Randomly cut springs in a harmonic fluorite lattice: the zero-point energy

Atoms of mass 1 on the infinite fluorite lattice (fcc A sites, bonded to B sites in all the tetrahedral holes) have one displacement x each. An A site (1/3 of all) has 8 neighbours, and a B site has 4 neighbours. A bond costs ½K(x_i − x_j)², with K = 1. Independently, with probability 1/2, each bond is removed.
Bound the quantum ground-state energy per atom, e, with ħ = 1.

Bounds and ranges, including those in percent, are rounded outwards (lower ends down, upper ends up). Gaps and other percentages come from the printed bounds.

Let ξ = 1 or 0 be the factor on a bond's stiffness, so that ξ_k = ⟨ξᵏ⟩ = 1/2 for every k ≥ 1. With D the force-constant matrix in mass-weighted coordinates, e = ½ tr √D per atom. This is 1.10823 to 1.10829 if every ξ = 1, and 0 if every ξ = 0. It is jointly concave in the ξ's and, as a trace norm, jointly convex in their square roots. By Jensen's inequality, the uniform crystal with ξ = 1/2 gives e ≤ 0.784, and that with ξ = 1/4 = ⟨√ξ⟩² gives e ≥ 0.554. The latter is also the energy of two pure domains, up to rounding.

At most μ₀ = 1 mode per atom can have ω > 0. The moments μ_k = tr Dᵏ per atom are sums over closed walks on the springs. Staying on one has the weight K(1/m_i + 1/m_j), and stepping to another at the same atom ±K/m. Using one bond j times brings a factor ξ_j:
μ₁ = (16/3)ξ₁ = 8/3
μ₂ = (32/3)ξ₂ + (80/3)ξ₁² = 12
μ₃ = (64/3)ξ₃ + 160ξ₁ξ₂ + 128ξ₁³ = 200/3
μ₄ = (128/3)ξ₄ + (1280/3)ξ₁ξ₃ + 240ξ₂² + 1504ξ₁²ξ₂ + 592ξ₁⁴ = 413
μ₅ = (256/3)ξ₅ + (3200/3)ξ₁ξ₄ + (4000/3)ξ₂ξ₃ + 4960ξ₁²ξ₃ + 5600ξ₁ξ₂² + 11040ξ₁³ξ₂ + 2560ξ₁⁵ = 8198/3

Now 2e sums ω over the modes, and μ_k sums ω²ᵏ. By Hölder's inequality, e ≤ ½√(μ₀μ₁) ≤ 0.8165 and e ≥ ½√(μ₁³/μ₂) ≥ 0.6285. Polynomials that are nonnegative for ω ≥ 0 and have no odd power beyond ω, summed over the modes, do better:
(ω − 1)²(ω − 2.5)²(ω² + 7ω + 14.75) = ω⁶ − 17ω⁴ + 138.1875ω² − 214.375ω + 92.1875 ≥ 0, so 428.75e ≤ 92.1875μ₀ + 138.1875μ₁ − 17μ₂ + μ₃, or e ≤ 0.7542.
ω(ω − 1.5)²(ω − 2.5)²(316ω³ + 2528ω² + 7201ω + 7680) = 316ω⁸ − 5597ω⁶ + 36387.25ω⁴ − 129135.9375ω² + 108000ω ≥ 0, so 216000e ≥ 129135.9375μ₁ − 36387.25μ₂ + 5597μ₃ − 316μ₄, or e ≥ 0.6960.

Such polynomials with n double roots need the moments up to μ_2n, and the best roots are Gauss nodes. The moments are exact, from an expansion in the fluctuations of ξ with the listed number of terms.
n | μ_2n/μ_(2n−1) | terms | e ≥ | e ≤ | gap/upper bound | seconds from n − 1 to n
2 | 6.20 | 502 | 0.696 | 0.754 | 7.7% | 0.004
3 | 6.92 | 5898 | 0.7145 | 0.7425 | 3.8% | 0.01
4 | 7.37 | 67575 | 0.7217 | 0.7380 | 2.2% | 0.1
5 | 7.70 | 759367 | 0.7252 | 0.7360 | 1.5% | 2
In all, 0.7252 ≤ e ≤ 0.7360.

The random mixture lies 30.8% to 32.9% above two pure domains. At other probabilities, with n = 4:
probability | μ₁ | μ₂ | e ≥ | e ≤ | excess over domains
0.1 | 4.8 | 31.2 | 1.04258 | 1.04534 | 4.5% to 4.9%
0.25 | 4 | 23 | 0.9370 | 0.9421 | 12.7% to 13.4%
0.75 | 4/3 | 13/3 | 0.4202 | 0.4298 | 51.6% to 55.2%
0.9 | 8/15 | 4/3 | 0.18142 | 0.18205 | 63.6% to 64.3%